The magnetization curve of a spin-½ Heisenberg strip with five sites, one square and two pentagons per cell

Each cell n ∈ ℤ has spins aₙ, bₙ, cₙ, dₙ and fₙ of length ½ (ħ = 1), and

H = H₀ − h Sᶻ_total, with H₀ = Σₙ [aₙ·bₙ + cₙ·dₙ + aₙ·dₙ + bₙ·fₙ + cₙ·fₙ + fₙ·bₙ₊₁ + fₙ·cₙ₊₁].

Bound M, the ground state's Sᶻ per cell, for h ≥ 0.

Bounds on energies, M and h are rounded outwards (lower ones down, upper ones up). Widths come from the printed bounds.

Let e(h) be the ground-state energy per cell. At h = 1.25, the translates of

K = a₂·b₂ + c₂·d₂ + a₂·d₂ + b₂·f₂ + c₂·f₂ + f₁·b₂ + f₁·c₂ − 1.25 aᶻ₂ − 1.25 bᶻ₂ − 1.25 cᶻ₂ − 1.25 dᶻ₂ − 0.625 fᶻ₁ − 0.625 fᶻ₂

add up to H. The lowest sectors of K begin at −1.543 for total Sᶻ = −1 (15 states), −3.058 for 0 (20), −3.2135 for 1 (15) and −2.746 for 2 (6). So e(1.25) ≥ −3.214.

Below, L ≤ e comes in the same way from clusters of up to eleven spins, with optimized weights. These are separate certificates, which are not printed, and L(1.25) = −2.944 improves on the bound from K. A matrix-product state with ⟨H₀⟩ ≤ ε and magnetization m (both rounded safely) gives e ≤ U = ε − hm, rounded up. Reversing all spins shows that M ≥ 0 for h > 0. A ground state at h is a trial state at h′, so (h′ − h)M ≤ U(h) − L(h′), and the best h′ on each side gives the last column. A cluster certificate proves M = 2.5 for h > 3.225.

h | ε | m | U | L | proved M
0 | −2.3567 | 0 | −2.3567 | −2.39 | within ±0.42
0.25 | −2.3077 | 0.5 | −2.4327 | −2.46 | 0.17 to 0.52
0.5 | −2.3077 | 0.5 | −2.5577 | −2.577 | 0.39 to 0.52
0.75 | −2.3077 | 0.5 | −2.6827 | −2.697 | 0.445 to 0.523
1 | −2.3077 | 0.5 | −2.8077 | −2.82 | 0.463 to 0.546
1.25 | −2.3077 | 0.5 | −2.9327 | −2.944 | 0.47 to 1.06
1.5 | −0.8967 | 1.5 | −3.1467 | −3.197 | 0.81 to 1.65
1.75 | −0.8967 | 1.5 | −3.5217 | −3.562 | 1.29 to 1.76
2 | −0.6163 | 1.6466 | −3.9095 | −3.971 | 1.42 to 1.86
2.25 | −0.3425 | 1.7758 | −4.338 | −4.399 | 1.55 to 1.96
2.5 | −0.0767 | 1.8877 | −4.7959 | −4.836 | 1.64 to 2.09
2.75 | 0.2354 | 2.0065 | −5.2824 | −5.316 | 1.78 to 2.19
3 | 0.6693 | 2.157 | −5.8017 | −5.838 | 1.94 to 2.30
3.25 | 1.75 | 2.5 | −6.375 | −6.375 | 2.5

The trial energy −2.3077 − 0.5h exceeds L(0.25) by at most 0.0273 and L(1.25) by at most 0.0113, so 0.5 − 0.0273/(h − 0.25) ≤ M ≤ 0.5 + 0.0113/(1.25 − h) in between. For 0.5 ≤ h ≤ 1, this keeps M within 0.39 to 0.55, where 1/2 is 1/5 of saturation. The trial state at h = 0.25 has, averaged over n, ⟨aᶻₙ⟩ = 0.019, ⟨bᶻₙ⟩ = 0.376, ⟨cᶻₙ⟩ = 0.376, ⟨dᶻₙ⟩ = 0.019, ⟨fᶻₙ⟩ = −0.290, ⟨aₙ·bₙ⟩ = −0.099, ⟨cₙ·dₙ⟩ = −0.099, ⟨aₙ·dₙ⟩ = −0.707, ⟨bₙ·fₙ⟩ = −0.351, ⟨cₙ·fₙ⟩ = −0.351, ⟨fₙ·bₙ₊₁⟩ = −0.351 and ⟨fₙ·cₙ₊₁⟩ = −0.351.

The trial states stay at m ≈ 3/2 (3/5 of saturation) from h = 1.5 to 1.75, but with U − L up to 0.0503 there, M is held only loosely. The trial state at h = 1.5 has, averaged over n, ⟨aᶻₙ⟩ = 0.482, ⟨bᶻₙ⟩ = 0.300, ⟨cᶻₙ⟩ = 0.300, ⟨dᶻₙ⟩ = 0.482, ⟨fᶻₙ⟩ = −0.063, ⟨aₙ·bₙ⟩ = 0.081, ⟨cₙ·dₙ⟩ = 0.081, ⟨aₙ·dₙ⟩ = 0.245, ⟨bₙ·fₙ⟩ = −0.326, ⟨cₙ·fₙ⟩ = −0.326, ⟨fₙ·bₙ₊₁⟩ = −0.326 and ⟨fₙ·cₙ₊₁⟩ = −0.326.

At h = 0.75, the rows 0.25 and 1.25 give (−2.46 + 2.6827)/0.5 ≤ M ≤ (−2.6827 + 2.944)/0.5. That interval depends on the cluster (a run of sites in the order a₁, b₁, c₁, d₁, f₁, a₂, …) as follows.

best of up to three clusters of each length, by the sum of both L | L(0.25) | L(1.25) | M(0.75) | width, as a part of saturation | time
f₁…f₂ | −2.842 | −3.214 | 0 to 1.07 | 43% | 0.05 s
d₁…f₂ | −2.842 | −3.214 | 0 to 1.07 | 43% | 0.1 s
c₁…f₂ | −2.712 | −3.113 | 0 to 0.87 | 35% | 0.3 s
b₁…f₂ | −2.524 | −2.993 | 0.31 to 0.63 | 13% | 0.5 s
a₁…f₂ | −2.48 | −2.981 | 0.40 to 0.60 | 8.0% | 0.7 s
first table (up to 11 spins) | −2.46 | −2.944 | 0.445 to 0.523 | 3.1% | 2 s

The rounded table can't prove an exactly flat plateau, but it limits how wide one can be. A state of magnetization M has ⟨H₀⟩ ≥ L + hM for every row of the first table. To be a ground state it must lie at or below every trial energy, which is possible only between the fields listed here for chosen values of M.

M | ⟨H₀⟩ ≥ | lowest h | highest h
1/2 | −2.319 | (−2.319 + 2.3567)/0.5 ≥ 0.07 | (−0.8967 + 2.319)/(1.5 − 0.5) ≤ 1.43
3/2 | −0.937 | (−0.937 + 2.3077)/(1.5 − 0.5) ≥ 1.37 | (−0.3425 + 0.937)/(1.7758 − 1.5) ≤ 2.16